Slicing a valley into transverse oscillators

(a) A particle in two dimensions has H = −∇² + V with V = x⁴/2 + (x² + 4)²y² (ħ²/2m = 1). E₀ is its lowest energy. Bound E₀ from below by solving for y at fixed x, and from above by a trial state.
(b) As in (a), with V = x⁴/2 + (3x² + 4)²y².
(c) As in (a), with V = x⁴/2 + (4x² + 4)²y².

Bounds are rounded outwards (lower ones down, upper ones up). Gaps and percentages come from the rounded numbers as printed.

(a) At fixed x the y oscillator has energy at least x² + 4. So E₀ is at least the lowest level of a particle on the line, for which now V = x⁴/2 + x² + 4. Its ground state is even, so work on x > 0. For real W(x), integrating ‖ψ′ + Wψ‖² by parts gives H = A†A + U, with A = d/dx + W and U = V + W′ − W² (W(0) = 0 leaves no boundary term). As A†A ≥ 0, E₀ ≥ inf U, and a number lies under U if the difference can be written with no negative term.

With W = ax, U = x⁴/2 + (1 − a²)x² + a + 4, and inf U is largest near a = 1.19. For W = 5x/4,
  W′ = 5/4 and W² = 25x²/16
  U = x⁴/2 − 9x²/16 + 21/4
  U − 2607/512 = x⁴/2 − 9x²/16 + 81/512 = (1/2)(x² − 9/16)² ≥ 0
so E₀ ≥ 2607/512 > 5.091.

With W = bx² + ax, U = (1/2 − b²)x⁴ − 2abx³ + (1 − a²)x² + 2bx + a + 4, and inf U is largest near a = 1.18 and b = 0.164. For W = 7x²/40 + 47x/40,
  W′ = 7x/20 + 47/40 and W² = 49x⁴/1600 + 329x³/800 + 2209x²/1600
  U = 751x⁴/1600 − 329x³/800 − 609x²/1600 + 7x/20 + 207/40
  U − 207/40 = x(x − 1)²(751x/1600 + 8/55) + (1681/4400)x(x − 30/41)² ≥ 0
so E₀ ≥ 207/40 = 5.175.

Upper bound, in the plane. Under ψ², let x and y be independent Gaussians with variances α and β, and means 0. The Gaussian has ⟨H⟩ = 1/(4α) + 1/(4β) + 3α²/2 + β(3α² + 8α + 16), and α = 7/20 and β = 9/80 give E₀ ≤ 5/7 + 20/9 + 147/800 + 69003/32000 < 5.277.

So 5.175 ≤ E₀ ≤ 5.277, a gap of 1.9% of the zero-point energy. Numerically (uncertified) E₀ ≈ 5.2476. On the same scale the lower bounds 5.091 and 5.175 miss it by 3.0% and 1.4%, and the upper by 0.56%. The problem on the line has its level near 5.2419, so slicing causes 7.9% of the best lower bound's miss.

(b) At fixed x the y oscillator has energy at least 3x² + 4. So E₀ is at least the lowest level of a particle on the line, for which now V = x⁴/2 + 3x² + 4.

With W = ax, U = x⁴/2 + (3 − a²)x² + a + 4, and inf U is largest near a = 1.81. For W = 9x/5,
  W′ = 9/5 and W² = 81x²/25
  U = x⁴/2 − 6x²/25 + 29/5
  U − 3607/625 = x⁴/2 − 6x²/25 + 18/625 = (1/2)(x² − 6/25)² ≥ 0
so E₀ ≥ 3607/625 > 5.771.

With W = bx² + ax, U = (1/2 − b²)x⁴ − 2abx³ + (3 − a²)x² + 2bx + a + 4, and inf U is largest near a = 1.81 and b = 0.0971. For W = x²/10 + 9x/5,
  W′ = x/5 + 9/5 and W² = x⁴/100 + 9x³/25 + 81x²/25
  U = 49x⁴/100 − 9x³/25 − 6x²/25 + x/5 + 29/5
  U − 29/5 = 49x⁴/100 − 9x³/25 − 6x²/25 + x/5 = x(x − 2/3)²(49x/100 + 1271/5100) + (3/68)x(x − 64/45)² ≥ 0
so E₀ ≥ 29/5 = 5.8.

Upper bound, in the plane. The Gaussian has ⟨H⟩ = 1/(4α) + 1/(4β) + 3α²/2 + β(27α² + 24α + 16), and α = 1/4 and β = 1/10 give E₀ ≤ 1 + 5/2 + 3/32 + 379/160 = 477/80 < 5.963.

So 5.800 ≤ E₀ ≤ 5.963, a gap of 2.8% of the zero-point energy. Numerically (uncertified) E₀ ≈ 5.8678. On the same scale the lower bounds 5.771 and 5.800 miss it by 1.6% and 1.2%, and the upper by 1.6%. The problem on the line has its level near 5.8413, so slicing causes 39% of the best lower bound's miss.

(c) At fixed x the y oscillator has energy at least 4x² + 4. So E₀ is at least the lowest level of a particle on the line, for which now V = x⁴/2 + 4x² + 4.

With W = ax, U = x⁴/2 + (4 − a²)x² + a + 4, and inf U is largest near a = 2.06. For W = 41x/20,
  W′ = 41/20 and W² = 1681x²/400
  U = x⁴/2 − 81x²/400 + 121/20
  U − 963/160 = x⁴/2 − 81x²/400 + 1/32 = (1/2)(x² − 1/4)² + 19x²/400 ≥ 0
so E₀ ≥ 963/160 > 6.018.

With W = bx² + ax, U = (1/2 − b²)x⁴ − 2abx³ + (4 − a²)x² + 2bx + a + 4, and inf U is largest near a = 2.06 and b = 0.0813. For W = x²/16 + 33x/16,
  W′ = x/8 + 33/16 and W² = x⁴/256 + 33x³/128 + 1089x²/256
  U = 127x⁴/256 − 33x³/128 − 65x²/256 + x/8 + 97/16
  U − 2323/384 = (x − 2/3)²(127x²/256 + 155x/384 + 41/2304) + (53/1152)(x − 1/3)² ≥ 0
so E₀ ≥ 2323/384 > 6.049.

Upper bound, in the plane. The Gaussian has ⟨H⟩ = 1/(4α) + 1/(4β) + 3α²/2 + β(48α² + 32α + 16), and α = 1/5 and β = 1/10 give E₀ ≤ 5/4 + 5/2 + 3/50 + 304/125 = 3121/500 = 6.242.

So 6.049 ≤ E₀ ≤ 6.242, a gap of 3.2% of the zero-point energy. Numerically (uncertified) E₀ ≈ 6.1230. On the same scale the lower bounds 6.018 and 6.049 miss it by 1.7% and 1.2%, and the upper by 1.9%. The problem on the line has its level near 6.0854, so slicing causes 51% of the best lower bound's miss.